Delsarte–Yudin bounds for 48 axes on ℝP¹⁵ with the long-range repulsion −r

N = 48 undirected axes in ℝ¹⁶ act as classical particles. Two at an angle θ have the distance r = sin θ. The energy E sums −r over all 1128 pairs, and E₀ is its minimum.

Bounds are rounded outwards (lower ones down, upper ones up). Gaps come from the printed bounds.

With t = cos²θ, a pair has f(t) = −(1 − t)^(1/2). The zonal polynomials of ℝP¹⁵ are P₁ = (16t − 1)/15, P₂ = (120t² − 36t + 1)/85, P₃ = (704t³ − 440t² + 60t − 1)/323, P₄ = (18304t⁴ − 18304t³ + 5280t² − 440t + 5)/4845, … By the addition theorem, each structure factor S_k = 1 + (1/24) Σ_pairs P_k(t) is a sum of squares. For h = Σ c_k P_k,
E = 1152 c₀ − 24 h(1) + Σ_pairs (f − h) + 24 Σ_(k≥1) c_k S_k,
so E₀ ≥ 1152 c₀ − 24 h(1) if h ≤ f and c₁, c₂, … ≥ 0.

Where should h touch f? The uniform moments are ⟨t^j⟩ = 1/16, 1/96, … If S₁ to S_m vanished, a particle's 47 partners would have Σ t^j = 48⟨t^j⟩ − 1 = 2, −1/2, … up to j = m. Rule m, the Gauss or Radau quadrature for these sums, puts w partners at each root t of a polynomial. As f's derivatives are nonnegative, its Hermite interpolant there is an h ≤ f. Each has c_k ≥ 0, and proves E₀ ≥ 24 Σ w f. The last column is the rule's own 1 + Σ w P_(m+1)(t), which no real configuration can make negative. All entries are calculated from the unrounded t and w.
m | polynomial | t (w) | f(t) | lower bound | S_(m+1)
1 | 47t − 2 | 0.043 (47) | −0.9785 | −1103.7391 | 0.83
At m = 2, the rule has a root outside (0, 1). Rule 1 has S₃ = 1.1, S₄ = 0.95, S₅ = 1.0, S₆ = 0.99, S₇ = 1.0, and nothing negative up to k = 12, so by duality those degrees add nothing.

The tangent at t = 0.04 is, to 7 decimals,
h = −0.9797959 + 0.5103104(t − 0.04)
= −1.0002083 + 0.5103104t
= −0.9683139 + 0.478416 P₁.
Here f − h = (t − 0.04)² f⁽²⁾(ξ)/2 ≥ 0, h(1) = −0.4898979 and E₀ ≥ −1103.741.

The best of 1000 numerical descents has, numerically, 48 inequivalent sites, with t from 6×10⁻⁵ to 0.088. Its verified energy gives −1103.7391 ≤ E₀ ≤ −1103.7015. Random positions average −1091.05, so the correlation energy (the amount that the upper bound saves) is 12.65. Relative to the correlation energy, the gap is 0.30% at degree 1.

Of the remaining gap of 0.0376, Σ (f − h) supplies 99.3% (all shares are uncertified, and from unrounded values). Here the trial's pairs are assigned to the relaxed optimum's nearest shell in t:
r | partners, relaxed | partners, trial | share of gap
0.978 | 47.0 | 47 | 99.3%
The S_k supply 0.7%. Forbidding P_k at degree 1 adds the last column to the relative gap. A 0 means zero within the solvers' tolerance.
k | c_k | relaxed S_k | trial S_k | share of gap | loss
1 | 0.479 | 0 | 2.2×10⁻⁵ | 0.7% | 192%

No slack term can exceed the gap, so a ground state has every r ≥ 0.7 (by interval bounds on the last f − h; the trial's least is 0.955) and S₁ ≤ 0.0376/(24c₁) ≤ 0.0033.